Weighted clusters for the spin-1/2 J–Q model on the rhombus-decorated body-centred cubic lattice, Q = 5

Spins 1/2 sit on the infinite body-centred cubic lattice with every bond replaced by two paths of two bonds. Its 3D cell has nine sites (A, B1 to B8), and B1(0,0,−1) is B1 shifted by (0,0,−1) cells. Each cell's 16 bonds are equivalent, with J = 1: A–B1, A–B1(0,0,−1), A–B2, A–B2(0,0,−1), A–B3, A–B3(1,0,0), A–B4, A–B4(−1,−1,−1), A–B5, A–B5(0,−1,0), A–B6, A–B6(0,−1,0), A–B7, A–B7(1,0,0), A–B8, A–B8(1,1,1).
H = Σ J Sᵢ·Sⱼ − Q Σ R counts each bond once, with Q = 5 and ħ = 1. Each cell has a term R on the rings A–B1–A(0,0,1)–B2, A–B3(1,0,0)–A(1,0,0)–B7(1,0,0), A–B4–A(1,1,1)–B8(1,1,1) and A–B5–A(0,1,0)–B6. On a ring 1–2–3–4, R = Π₁₂Π₃₄ + Π₁₄Π₂₃, with the singlet projector Πᵢⱼ = 1/4 − Sᵢ·Sⱼ. Bound the ground-state energy per site, e.

Bounds are rounded outwards (lower ones down, upper ones up). Unless stated otherwise, gaps and percentages come from the printed numbers.

Let c be the mean of ⟨S·S⟩ over the bonds and r that of ⟨R⟩ over the rings. Then e = (16/9)c − (20/9)r. One bond has S·S = −3/4, 1/4 at total spin 0, 1, with levels −0.75, 0.25. R lies between 0 and 3/2. Term by term, e ≥ −(16/9) × 0.75 − (4/9) × 7.5 > −4.6667.

Any state bounds e from above. These repeat a unit along the given cell vectors, perhaps with commuting or disjoint gates on top, so that interval arithmetic can evaluate them on the infinite lattice.
optimized unit | repeated by | e ≤
nine unentangled spins | (1,0,0) (0,1,0) (0,0,1) | −1.5555
one 16-site and one 11-site cluster | (1,1,2) (1,0,0) (0,1,−1) | −1.6741
one 16-site and one 11-site cluster joined by three 4-site gates | (1,1,3) (1,0,0) (0,1,0) | −1.7123

For Anderson's cluster bound, spread one cell's total couplings, 16 for c and −20 for r, over the matching terms in a cluster, to make an operator W. Averaged over its symmetry copies, ⟨W⟩ = 9e in the ground state, so e ≥ λ/9 for its lowest eigenvalue λ. The weights can be tuned, and other terms added with weights that cancel over equivalent places, since neither changes that average. These are six of 39 clusters tried with tuned weights, each the best trade-off of bound and simplicity in its size range, except III, picked as a weaker contrast:
I, a bond with four of its 16 neighbours: A, B1, B2, A(0,0,1), B1(0,0,−1), B2(0,0,−1)
II, a bond with six of its 16 neighbours: A, B1, B2, A(0,0,1), B1(0,0,−1), B5, B3(1,0,0), B4(−1,−1,−1)
III, a square with four of its 28 neighbours and two further sites: A, B1, A(0,0,1), B2, B1(0,0,1), B1(0,0,−1), B2(0,0,1), B2(0,0,−1), A(0,0,−1), A(0,0,2)
IV, a bond with nine of its 16 neighbours: A, B1, B2, A(0,0,1), B2(0,0,−1), B3, B4, B5(0,−1,0), B5, B3(1,0,0), B4(−1,−1,−1)
V, a bond with eleven of its 16 neighbours: A, B1, B2, A(0,0,1), B3, B4, B5(0,−1,0), B5, B3(1,0,0), B4(−1,−1,−1), B7, B6(0,−1,0), B8(1,1,1)
VI, a bond with 14 of its 16 neighbours: A, B1, B2, A(0,0,1), B3, B4, B5(0,−1,0), B5, B3(1,0,0), B4(−1,−1,−1), B7, B6(0,−1,0), B8(1,1,1), B6, B8, B7(1,0,0)

The table has certified lower bounds on e, with the number of free weights in brackets. The gap is from a row's best bound to the best trial state's energy, relative to 1.4345, that state's depth below the infinite-temperature energy −5/18.
cluster | sites | bonds | equal weights | tuned weights | added pair terms | added four-site terms | gap | seconds
I | 6 | 6 | −3.9382 | −2.8151 (2) | −2.8151 (3) | −2.8008 (6) | 76% | 0.1
II | 8 | 8 | −3.7988 | −2.4897 (5) | −2.4166 (6) | −2.3691 (9) | 46% | 0.3
III | 10 | 12 | −3.1056 | −2.6913 (3) | −2.6867 (6) | −2.6855 (30) | 68% | 0.7
IV | 11 | 11 | −3.6860 | −2.3315 (6) | −2.1552 (12) | −2.0610 (69) | 24% | 11
V | 13 | 13 | −3.6401 | −2.2827 (6) | −2.1130 (16) | not run | 28% | 2
VI | 16 | 16 | −3.5930 | −2.2393 (3) | −2.0465 (11) | not run | 23% | 26
On VI, tuned weights close 72% of the gap from −3.5930 and added pair terms 10%. The 8 sites of II beat the 10 of III by 0.3164.

Number the sites of VI from 1 to 16. Each row's terms share its weight evenly.
for | terms | equal weight | mean in a ground state of that W | tuned weight
c | 1–2, 1–3 | 2 | −0.493 | 0
c | 1–5, 1–6, 1–7, 1–11, 1–12, 1–13 | 6 | −0.056 | 22.3
c | 1–8, 1–9, 1–10, 1–14, 1–15, 1–16 | 6 | −0.056 | 22.3
c | 2–4, 3–4 | 2 | −0.500 | −28.6
r | 1–2–4–3 | −20 | 1.484 | −20
Equal weights let c be −0.500 on 2–4 but −0.056 on the equivalent 1–8. Tuning gives these two terms the weights −14 and 3.7, and both means become −0.222 in a mixture of the tuned W's lowest states. For total Sᶻ = 5, 6, 7, 8, W's lowest levels are −20.1583, −20.1583, −20.1583, 4.0000, and no other sector goes below the least of them. With these rounded weights, interval Cholesky factorization proves W ≥ −20.1584, so e ≥ −2.2399. The table's −2.2393 comes from a separate certificate, with the weights tuned to seven decimals.

That optimum still tells apart operators that the lattice makes equivalent. Added terms equalize the sets (a), (b) and (c) in turn, each the best of up to four tried, using five of the eight further free weights.
set | added terms | mean just before its turn | weight
(a) | S·S on 2–8, 2–9, 2–10, 3–14, 3–15, 3–16 | 0.018 | −6.8
(a) | S·S on 5–6, 5–7, 6–7, 11–12, 11–13, 12–13 | 0.250 | 4
(a) | S·S on 8–9, 8–10, 9–10, 14–15, 14–16, 15–16 | 0.250 | 2.8
(b) | S·S on 2–5, 2–6, 2–7, 3–11, 3–12, 3–13 | 0.136 | −10.2
(b) | S·S on 5–8, 5–10, 6–8, 6–9, 7–9, 7–10, 11–14, 11–15, 12–15, 12–16, 13–14, 13–16 | 0.207 | 10.2
(c) | S·S on 2–14, 2–15, 2–16, 3–8, 3–9, 3–10 | 0.203 | −5.7
(c) | S·S on 5–12, 5–13, 6–11, 6–12, 7–11, 7–13 | 0.225 | 1.8
(c) | S·S on 8–15, 8–16, 9–14, 9–15, 10–14, 10–16 | 0.225 | 3.9
The five earlier weights are now −16.8, 26.6, 27.2, −21, −20. With this rounding, W ≥ −18.4235, so e ≥ −2.0471, a gain of 0.1928. With unrounded weights, the three steps bring 87%, 11% and 2% of the gain. The table's −2.0465 comes from a separate certificate, with all eleven free weights tuned to seven decimals.

The best lower bound is the table's entry for VI with added pair terms, whose certificate isn't printed. So −2.0465 ≤ e ≤ −1.7123, which is 0.1568 to 0.4910 below the unentangled state's −1.5555. Diagonalizing 18 sites with periods (1,1,0) (1,0,1) (0,1,1) gives an uncertified −1.8392.
uncertified mean | optimum of cluster VI | best trial state | difference × coefficient in e
c | −0.2469 | −0.2706 | −0.0421
r | 0.7233 | 0.5541 | 0.3760
The last column adds up to 0.3339, which differs from cluster VI's gap of 0.3342 as its optimum's means are only approximate.

Retuning cluster V, without added terms, at other values of Q gives these bounds, beside its uncertified means:
Q | e ≥ | c | r
2 | −1.1751 | −0.26 | 0.81
3 | −1.5391 | −0.24 | 0.83
4 | −1.9094 | −0.24 | 0.84
6 | −2.6575 | −0.23 | 0.84
7 | −3.0333 | −0.23 | 0.85
9 | −3.7864 | −0.22 | 0.85
Used as a trial state at another Q, the original ground state has energy e + (−(4/9)r)(Q − 5), which can't be below that row's bound. Since e ≤ −1.7123, Q = 9 gives r ≤ (−3.7864 + 1.7123)/(−16/9) ≤ 1.167 and Q = 2 gives r ≥ (−1.1751 + 1.7123)/(4/3) ≥ 0.402.